Sum-rule bounds on the π polarizability of cyclic B₂H₄N₂

B₂H₄N₂ is the planar ring NH–BH–NH–BH, numbered 1 to 4 in that order. The ring atoms lie on a circle in the yz plane, with z pointing from its centre to N1 and numbers increasing from +z towards +y, and outside bonds are radial. Its bonds, and their symmetric copies, are N1–B2 = 1.46, N–H = 1.01 and B–H = 1.19 Å. Ĥ is the Coulomb Hamiltonian of 4 π electrons (24 more are frozen) in 4 orbitals: π₁² π₂² of Hartree–Fock (RHF) in cc-pVDZ, and the 2 virtual π combinations closest to the STO-3G space. Its rounded integrals define a finite-basis problem, not the continuum one. Energies are in Eh, with totals counted from E(RHF) = −160.694 Eh. The Fock levels are π₁ −0.494 (35% each on N1 and N3), π₂ −0.344 (50% each on N1 and N3), π₃ 0.236 (50% each on B2 and B4) and π₄ 0.380 (35% each on B2 and B4). Percentages are uncertified weights of orbitals on atoms and, below, of vectors in excitations i → a of the RHF determinant (only the largest are listed).

ψ is the lowest of 8 ¹Ag states (in D₂h). An excited state n, at ω above it, has strength s = |⟨n|Y|ψ⟩|², where Y sums the electrons' coordinates. Bound α_yy = 2Σs/ω, and likewise α_zz, in atomic units, from the sums m_k = Σsωᵏ, which are expectation values in ψ, and a sharp floor under ω. Bounds are rounded outwards. Widths are taken from the printed bounds; other table entries, intermediate steps and diagnostics use unrounded values.

Y takes ψ into 4 excited ¹B₂u states, as 98% π₁ → π₃. The lowest (96% π₁ → π₃) has ω ≥ Δ = 0.448. Both ψ and Δ come from an untimed diagonalization, and are then verified. The sums are m₀ = 1.88921, m₁ = 0.852160, m₂ = 0.389169 and m₃ = 0.183897. Putting every ω at Δ gives Unsöld's α_yy ≤ 2m₀/Δ = 3.7784/0.448 ≈ 8.44. The mean is a₁ = m₁/m₀ = 0.45107, so by convexity α_yy ≥ 3.7784/0.45107 ≈ 8.376. With the variance b₁² = m₂/m₀ − a₁² ≈ 0.00253, the worst case is a 2×2 matrix with elements a₁, b₁ and a* that has one level at Δ. That needs a* = 0.448 + 0.00253/(0.45107 − 0.448) ≈ 1.27, so α_yy ≤ 3.7784/(0.45107 − 0.00253/1.275) ≈ 8.414. From m₃ the true element is a₂ ≈ 1.294, and 3.7784/(0.45107 − 0.00253/1.294) ≈ 8.41 is a lower bound again. In general the sums through m_2k fix k Lanczos steps, and α_yy = 2m₀/(a₁ − b₁²/(a₂ − b₂²/…)). As the derivatives of 1/ω alternate in sign, this is too low when cut off after a_k (Gauss), and too high when closed by the a* that puts a pole at Δ (Radau):
k | a_k | b_k | a* | α_yy ≥ | ≤ | width/middle
1 | 0.4511 | 0.05034 | 1.275 | 8.376 | 8.414 | 0.45%
2 | 1.294 | 0.1116 | 1.083 | 8.41318 | 8.41352 | 0.0040%
3 | 1.478 | 0.08209 | 0.4651 | 8.41342 | 8.41343 | 0.00012%

The 3 steps take 0.2 ms. At k = 2, Gauss puts the rounded strengths 1.883 at 0.448 and 0.007 at 1.297, and Radau 1.882 at 0.448, 0.002 at 1.036 and 0.005 at 1.345. The uncertified spectrum's main lines are 1.88 at 0.448 (96% π₁ → π₃). Radau's pole at Δ gives 99.9% of its bound, and the real level 99.9% of α_yy. The upper side has 27% of the unrounded slack. The oscillator strengths sum to 2m₁ = 1.70, against 4 active electrons.

Z takes ψ into 4 excited ¹B₁u states, as 96% π₂ → π₄. The lowest (96% π₂ → π₄) has ω ≥ Δ = 0.468. Here m₀ = 1.586, so α_zz ≤ 3.172/0.468 ≈ 6.78, and then:
k | a_k | b_k | a* | α_zz ≥ | ≤ | width/middle
1 | 0.4697 | 0.02303 | 0.7808 | 6.7527 | 6.7625 | 0.15%
2 | 1.242 | 0.1344 | 0.5071 | 6.75885 | 6.75905 | 0.0030%
3 | 1.172 | 0.2353 | 0.5513 | 6.75893 | 6.75895 | 0.00030%

By each table's last row, the difference α_yy − α_zz lies in [1.65447, 1.65450], and its sign is settled at k = 1. At a frequency ν < 0.448, 2/ω becomes 1/(ω − ν) + 1/(ω + ν). At k = 3, the ν² coefficient of α_yy lies in [41.8668, 41.8670], and α_yy(ν) in:
ν | k = 1 | k = 2 | k = 3
0.13 | [9.135, 9.187] | [9.18563, 9.18617] | [9.18601, 9.18602]
0.27 | [13.05, 13.21] | [13.2043, 13.2066] | [13.2058, 13.2059]
0.4 | [39.2, 41.5] | [41.393, 41.442] | [41.4233, 41.4266]